Bose–Hubbard model on the cross-linked ladder at filling 1/4

Each site of the infinite cross-linked ladder (two legs, with both diagonals in every square) holds any number of bosons, n = b†b. A site has 2 leg bonds, 1 rung bond and 2 diagonal bonds.
H = −Σ_leg K_ij − 2 Σ_rung K_ij − 2 Σ_diagonal K_ij + Σ u_i, with K_ij = b_i†b_j + h.c. and u = 4n(n − 1).
Bound e, the lowest energy per site at mean density ⟨n⟩ = 1/4.

Bounds and percentage ranges are rounded outwards (lower ends down, upper ends up). Gaps and other percentages come from the printed numbers.

Anderson's bound writes H as a sum of overlapping cluster Hamiltonians h, each at least its lowest level. A chemical potential handles the density: replacing u by v = u + 8n shifts e by 2. Each h conserves N = Σ n, so small N can be diagonalized (levels at or near the minimum are rounded down, to certified floors). For the tail of large N, h is bounded by a sum of one-site floors, since ±K_ij ≤ n_i + n_j.
A leg bond has h = −K₁₂ + (1/8)(v₁ + v₂). On |1, 1⟩, |2, 0⟩ (symmetrized) it is [2, −2; −2, 3]. For N = 0…2 the lowest levels are 0, −0.0001, 0.438. For whole n the floor is 0.5n² − 0.5n ≥ 0 on each end, so h ≥ 0 for all N.
A rung bond has 2 times the h of a leg bond.
A diagonal bond has 2 times the h of a leg bond.
So e ≥ −2 − 0.0001 + 1/2 × (−0.0002) − 0.0002 ≥ −2.001.

For the star of bonds around a site, let h be 0.52u + 3.61n at the centre, plus the mean of 0.15u + 0.81n − K over its 2 leg neighbours, plus 0.11u + 0.87n − K for its rung neighbour, plus the mean of 0.22u + 1.74n − 2K over its 2 diagonal neighbours. For N = 0…4 the lowest levels are 0, −0.1652, −0.1646, −0.028, 0.24, and none is below 0.643 from there to N = 7. For whole n the floor is 2.08n² − 2.47n ≥ 0.6n − 0.99 on the centre, 0.3n² − 0.395n ≥ 0.6n − 0.79 on each of 2 tips, 0.44n² − 0.57n ≥ 0.6n − 0.73 on one tip and 0.44n² − 0.57n ≥ 0.6n − 0.73 on each of 2 tips, so h ≥ 0.6N − 4.76, which is at least 0.04 from N = 8 on. The stars add up to H with u replaced by u + 7.03n, so e ≥ −1.7575 − 0.1652 ≥ −1.923.

Trial states bound e from above. The best Gutzwiller product of one-site states that was found has probabilities P(0), P(1), … ≈ 0.765, 0.221, 0.014, <0.001, … with |⟨b⟩| = 0.49. From its unrounded amplitudes, on-site energy 0.119 and hopping −1.947 give e ≤ −1.828. Products of clusters of 2 sites, holding 1/2 of the diagonal bonds, give −1.831. Matrix-product states of bond dimension 2, 4, 8 and 12 give −1.862, −1.868, −1.869 and −1.869.

In the table, a cluster's bonds first have equal weights within a class, each with its share of its ends. Then each u, n and bond gets its own weight. The chemical potential is optimized for every entry. Sectors up to the listed N (lower for a row's smaller clusters) are certified one by one, on symmetric states, which hold the lowest level by Perron–Frobenius. A double star is a bond and every bond that touches it. A star's rim is the bonds among its tips. 'With all neighbours' adds every adjacent site, and all bonds among them. A 4-clique is four mutually bonded sites, and also counts as two triangles on one bond. An asterisk means that the tail's floor is reached, so a higher N could do better. Gaps from the reweighted bounds to −1.869 are relative to T = 1.95, the size of the hopping energy in the matrix-product state.
clusters | sites | N ≤ | states in the largest sector | e ≥ (equal) | e ≥ (reweighted) | gap | seconds
bonds | 2, 2, 2 | 24 | 13 | −2.001 | −2.001 | 6.8% | 0.2
triangles | 3 | 4 | 15 | −2.001 | −2.001 | 6.8% | 0.06
4-cliques | 4 | 5 | 14 | −2.001 | −2.001 | 6.8% | 0.03
two triangles on one bond | 4, 4, 4 | 5 | 34 | −2.001 | −2.001 | 6.8% | 0.1
stars | 6 | 7 | 308 | −1.924 | −1.923 | 2.8% | 0.2
stars with their rims | 6 | 7 | 208 | −1.921 | −1.921 | 2.7% | 0.2
double stars | 8, 6, 8 | 10 | 9752 | −1.918 | −1.914 | 2.3% | 4
triangles with all neighbours | 8 | 10 | 4904 | −1.917 | −1.913 | 2.3% | 1
bonds with all neighbours | 8, 6 | 10 | 4904 | −1.918 | −1.913 | 2.3% | 1
sections 5 sites long | 10 | 12 | 73766 | −1.897 | −1.894* | 1.3% | 17

For the sections 5 sites long, leaving the weights of n, of u or of the bonds unoptimized gives −1.896, −1.896 or −1.897. With all weights free, also making equivalent sites agree on every P(n) up to n = 4 adds nothing visible. Thus −1.894 ≤ e ≤ −1.869, and the Gutzwiller bound is too high by 2.1% to 3.4% of T.

With the hopping scaled by s, using reweighted triangles with all neighbours:
s | e ≥ | Gutzwiller e ≤ | its largest |⟨b⟩|
1/4 | −0.456 | −0.412 | 0.47
1/2 | −0.934 | −0.869 | 0.48
3/4 | −1.421 | −1.344 | 0.49
5/4 | −2.407 | −2.317 | 0.50
3/2 | −2.903 | −2.808 | 0.50
2 | −3.897 | −3.797 | 0.50
As e is concave in s, the true hopping energy at s = 1 is at least (−3.897 + 1.869)/1 = −2.028 and at most (−1.869 + 0.456)/0.75 = −1.884.